Order of two Bloch levels at Y in a rectangular lattice with plane group p2mm

A particle in the infinite continuum has H = −∇² + V, with

V = −0.8 C₁ + 0.5 C₂ − 0.6 C₃
C₁ = cos x
C₂ = cos y
C₃ = cos 2x cos y

The coordinates are the phases bᵢ·r of the cell's reciprocal basis, so ∇² = ∂x² + 2∂y², with energies in units of ħ²b₁²/2m. Reciprocal vectors G = (h, j) have integer entries, and |G|² = h² + 2j².

At Bloch vector k = (0, 1/2), sector A is even under (x, y) → (−x, y) and (x, −y). Sector B is even under (−x, y), and odd under (−x, −y). Bound their lowest levels, E_A and E_B, and Δ = E_B − E_A.

Bounds are rounded outwards (lower ones down, upper ones up). Percentages and bounds on Δ come from the printed numbers.

Term by term V ≥ −(0.8×1 + 0.5×1 + 0.6×1) = −1.9, and subdividing the cell proves V ≥ v = −1.24.

Sector A has symmetrized waves of kinetic energy 0.5, 1.5, 4.5, …, of which eight are needed.

function | kinetic energy t | mean square
f₁ = cos(y/2) | 0.5 | 1/2
f₂ = cos x cos(y/2) | 1.5 | 1/4
f₃ = cos 2x cos(y/2) | 4.5 | 1/4
f₄ = cos(3y/2) | 4.5 | 1/2
f₅ = cos x cos(3y/2) | 5.5 | 1/4
f₆ = cos 2x cos(3y/2) | 8.5 | 1/4
f₇ = cos 3x cos(y/2) | 9.5 | 1/4
f₈ = cos 3x cos(3y/2) | 13.5 | 1/4

C₁f₁ = f₂
C₂f₁ = (1/2) f₁ + (1/2) f₄
C₃f₁ = (1/2) f₃ + (1/2) f₆
Vf₁ = 0.25 f₁ − 0.8 f₂ − 0.3 f₃ + 0.25 f₄ − 0.3 f₆
C₁f₂ = (1/2) f₁ + (1/2) f₃
C₂f₂ = (1/2) f₂ + (1/2) f₅
C₃f₂ = (1/4) f₂ + (1/4) f₅ + (1/4) f₇ + (1/4) f₈
Vf₂ = −0.4 f₁ + 0.1 f₂ − 0.4 f₃ + 0.1 f₅ − 0.15 f₇ − 0.15 f₈

So f₁ has energy θ = 0.5 + 0.25 = 0.75, and squared couplings (after normalization) w₂ = 0.8²/2 = 0.32, w₃ = 0.3²/2 = 0.045, w₄ = 0.25² = 0.0625 and w₆ = 0.3²/2 = 0.045. Orthogonal to f₁ and f₂, H ≥ t + v ≥ 4.5 − 1.24 = 3.26. So E = 0.395 is a lower bound if the Schur complement of H − E on f₁ and f₂ is nonnegative. Each other function lowers that by at most the product of its couplings over t + v − E, which leaves 1/2 × [[a, b], [b, c]], with
a = 0.355 − 0.1075/2.865 − 0.045/6.865 ≥ 0.3109
c = 0.6025 − 0.08/2.865 − 0.005/3.865 − 0.01125/7.865 − 0.01125/11.865 ≥ 0.5709
|b| = |−0.4 − 0.06/2.865| ≤ 0.421
As a > 0 and ac ≥ b², E_A ≥ 0.395. From above, f₁ + u f₂ has energy (0.75 − 0.8 u + 0.8 u²)/(1 + 0.5 u²), and u = 0.71 gives E_A ≤ 0.468.

Sector B starts at t = 0.5, 1.5, 4.5, …, of which eight are needed.

function | t | mean square
g₁ = sin(y/2) | 0.5 | 1/2
g₂ = cos x sin(y/2) | 1.5 | 1/4
g₃ = cos 2x sin(y/2) | 4.5 | 1/4
g₄ = sin(3y/2) | 4.5 | 1/2
g₅ = cos x sin(3y/2) | 5.5 | 1/4
g₆ = cos 2x sin(3y/2) | 8.5 | 1/4
g₇ = cos 3x sin(y/2) | 9.5 | 1/4
g₈ = cos 3x sin(3y/2) | 13.5 | 1/4

C₁g₁ = g₂
C₂g₁ = −(1/2) g₁ + (1/2) g₄
C₃g₁ = −(1/2) g₃ + (1/2) g₆
Vg₁ = −0.25 g₁ − 0.8 g₂ + 0.3 g₃ + 0.25 g₄ − 0.3 g₆
C₁g₂ = (1/2) g₁ + (1/2) g₃
C₂g₂ = −(1/2) g₂ + (1/2) g₅
C₃g₂ = −(1/4) g₂ + (1/4) g₅ − (1/4) g₇ + (1/4) g₈
Vg₂ = −0.4 g₁ − 0.1 g₂ − 0.4 g₃ + 0.1 g₅ + 0.15 g₇ − 0.15 g₈

Here θ = 0.5 − 0.25 = 0.25, and w₂ = 0.8²/2 = 0.32, w₃ = 0.3²/2 = 0.045, w₄ = 0.25² = 0.0625 and w₆ = 0.3²/2 = 0.045. Keeping g₁ and g₂, with E = −0.006 below 4.5 − 1.24:
a = 0.256 − 0.1075/3.266 − 0.045/7.266 ≥ 0.2168
c = 0.703 − 0.08/3.266 − 0.005/4.266 − 0.01125/8.266 − 0.01125/12.266 ≥ 0.675
|b| = |−0.4 + 0.06/3.266| ≤ 0.3817
As a > 0 and ac ≥ b², E_B ≥ −0.006. From above, g₁ + u g₂ has energy (0.25 − 0.8 u + 0.7 u²)/(1 + 0.5 u²), and u = 0.58 gives E_B ≤ 0.019.

So far −0.474 ≤ Δ ≤ −0.376, which already puts B lower. Now let P project on a sector's n functions of least kinetic energy, listed above or not. Ritz's upper bound ignores the rest. Schur's lower bound keeps the couplings to them, but lowers V to −1.24 among them. Aronszajn's lowers W = V + 1.24 ≥ 0 to WP(PWP)⁻¹PW, and also bounds the second level, which Temple's inequality needs.

sector | n | Ritz (upper) | Schur | Aronszajn | Temple | (upper − best lower)/splitting | time
A | 1 | 0.75 | −0.13 | 0.02 | −0.48 | 174% | 3 ms
A | 4 | 0.4255 | 0.4181 | 0.4183 | 0.3909 | 1.7% | 2 ms
A | 10 | 0.419655 | 0.419598 | 0.419599 | 0.419032 | 0.013% | 3 ms
A | 22 | 0.41960335 | 0.41960331 | 0.41960331 | 0.41960274 | 9.5×10⁻⁶% | 3 ms
B | 1 | 0.25 | −0.33 | −0.19 | −0.43 | 105% | 3 ms
B | 4 | 0.0057 | −0.0017 | −0.0014 | −0.0279 | 1.7% | 3 ms
B | 10 | −0.000448 | −0.000470 | −0.000469 | −0.000662 | 0.0050% | 3 ms
B | 22 | −0.00046783 | −0.00046786 | −0.00046786 | −0.00046828 | 7.1×10⁻⁶% | 4 ms

Hence −0.42007121 ≤ Δ ≤ −0.42007114, and B is lower. Among all the levels at this k (uncertified), E_A is band 2 and E_B is band 1.

First-order perturbation theory gives Δ = −0.5. Second order gives 0.75 − 0.32/1 − 0.1075/4 − 0.045/8 ≈ 0.3975 for A, which is provably too low, by about 5.3% of |Δ|. For B it gives 0.25 − 0.32/1 − 0.1075/4 − 0.045/8 ≈ −0.1025, which is provably too low, by about 24% of |Δ|.

Against E_B ≈ −0.00046785 (from a more precise calculation), at n = 10 the Ritz value, −0.00044827, is 0.00001958 too high and the Schur bound, −0.00046925, is 0.00000140 too low. The omitted part of the state has mean kinetic energy 17 and mean potential −0.2 (uncertified), where the bound assumes −1.24. Giving every omitted function the least of their kinetic energies, 16.5, makes the Schur bound −0.00046987, which multiplies its error by 1.4. Using the floor −1.9 instead makes the Schur bound −0.00047018, which multiplies its error by 1.7.